Rydberg blockade on a square trapezohedron, at detuning Δ = 1

Among 10 atoms, the blockaded pairs are 1–2, 1–8, 1–9, 2–3, 2–10, 3–4, 3–9, 4–5, 4–10, 5–6, 5–9, 6–7, 6–10, 7–8, 7–9, 8–10. No such pair may be doubly excited. In units of half the Rabi frequency, H = −Σ σˣᵢ − Δk on the allowed configurations, where k counts excited atoms and Δ = 1. Bound the lowest energy E₀.

Bounds, including those on Hψ/ψ, ⟨k⟩ and the cliques' levels, are rounded outwards (lower ones down, upper ones up). Widths come from the printed bounds.

Keeping the blockade only inside the cliques {1,8}, {2,3}, {4,10}, {5,9}, {6,7} enlarges the space, which can only lower the energy. Each clique is then a superatom whose drive grows as √size, with lowest level −(1 + √(1 + 4×2))/2 = −2, so E₀ ≥ −5×2 = −10.

Off-diagonal elements are ≤ 0, so E₀ ≥ min Hψ/ψ for any ψ > 0 (Barta). The N(k) configurations with k excitations leave at most F(k) atoms free to be excited. Take ψ = 1ᵏ. Then Hψ/ψ (last column) is lowest for an excited set that leaves the most free:
k | N | such a set | its free atoms | F | −k − k − F ≥
0 | 1 | {} | {1…10} | 10 | −10
1 | 10 | {1} | {3…7,10} | 6 | −8
2 | 29 | {1,3} | {5,6,7,10} | 4 | −8
3 | 28 | {1,3,5} | {7,10} | 2 | −8
4 | 10 | {1,3,5,7} | {10} | 1 | −9
5 | 2 | {1,3,5,7,10} | {} | 0 | −10
So this ψ gives E₀ ≥ −10.00. From above, ψ = 1.7ᵏ weights the rows by N×2.89ᵏ ≈ 1, 28.9, 242, 676, 698, 403. The unrounded weights give ⟨k⟩ ≥ 3.586, so E₀ ≤ −(1 + 2/1.7)⟨k⟩ ≤ −7.80.

Now let ψ be any function of k. Barta gives E₀ ≥ −8.41 if every ratio r(k) = ψ(k+1)/ψ(k) has F(k)r(k) ≤ 8.41 − k − k/r(k−1). Rounding each down:
  r(0) = 8.41/10 → 0.841
  r(1) = (8.41 − 1 − 1/0.841)/6 → 1.036
  r(2) = (8.41 − 2 − 2/1.036)/4 → 1.119
  r(3) = (8.41 − 3 − 3/1.119)/2 → 1.364
  r(4) = (8.41 − 4 − 4/1.364)/1 → 1.477
and finally 8.41 − 5 − 5/1.477 ≈ 0.025 ≥ 0. This is a tridiagonal eigenproblem with squared off-diagonals (k+1)F(k) = 10, 12, 12, 8, 5. Rayleigh's upper bound replaces F(k) by its mean (k+1)N(k+1)/N(k), giving 10, 2²×29/10 ≈ 11.6, 3²×28/29 ≈ 8.69, 4²×10/28 ≈ 5.71, 5²×2/10 ≈ 5.00.

Barta's and Rayleigh's bounds, each optimized separately, with parameters counted after symmetry and widths relative to the 3.1493 that driving provably gains below −5:
  ψ(k), from the two tridiagonal eigenvalues (5 parameters): [−8.4055, −7.8969], 16%
  a factor per excited atom (2 parameters): [−10.0000, −7.8394], 69%
  × a function of k (6 parameters): [−8.4055, −7.9098], 16%
  × a factor per free atom (8 parameters): [−8.2419, −8.1270], 3.6%
  × second-neighbour pair factors (11 parameters): [−8.1665, −8.1464], 0.64%
  eigenvector (all 80 configurations): [−8.1494, −8.1493]

Elsewhere ψ(k) gives [−2.09, −2.06] at Δ = −4, [−5.81, −5.39] at Δ = 0, [−12.15, −11.89] at Δ = 2 and [−100.25, −100.24] at Δ = 20. For large Δ the ends approach −5Δ − 5/Δ and −5Δ − 5.00/Δ.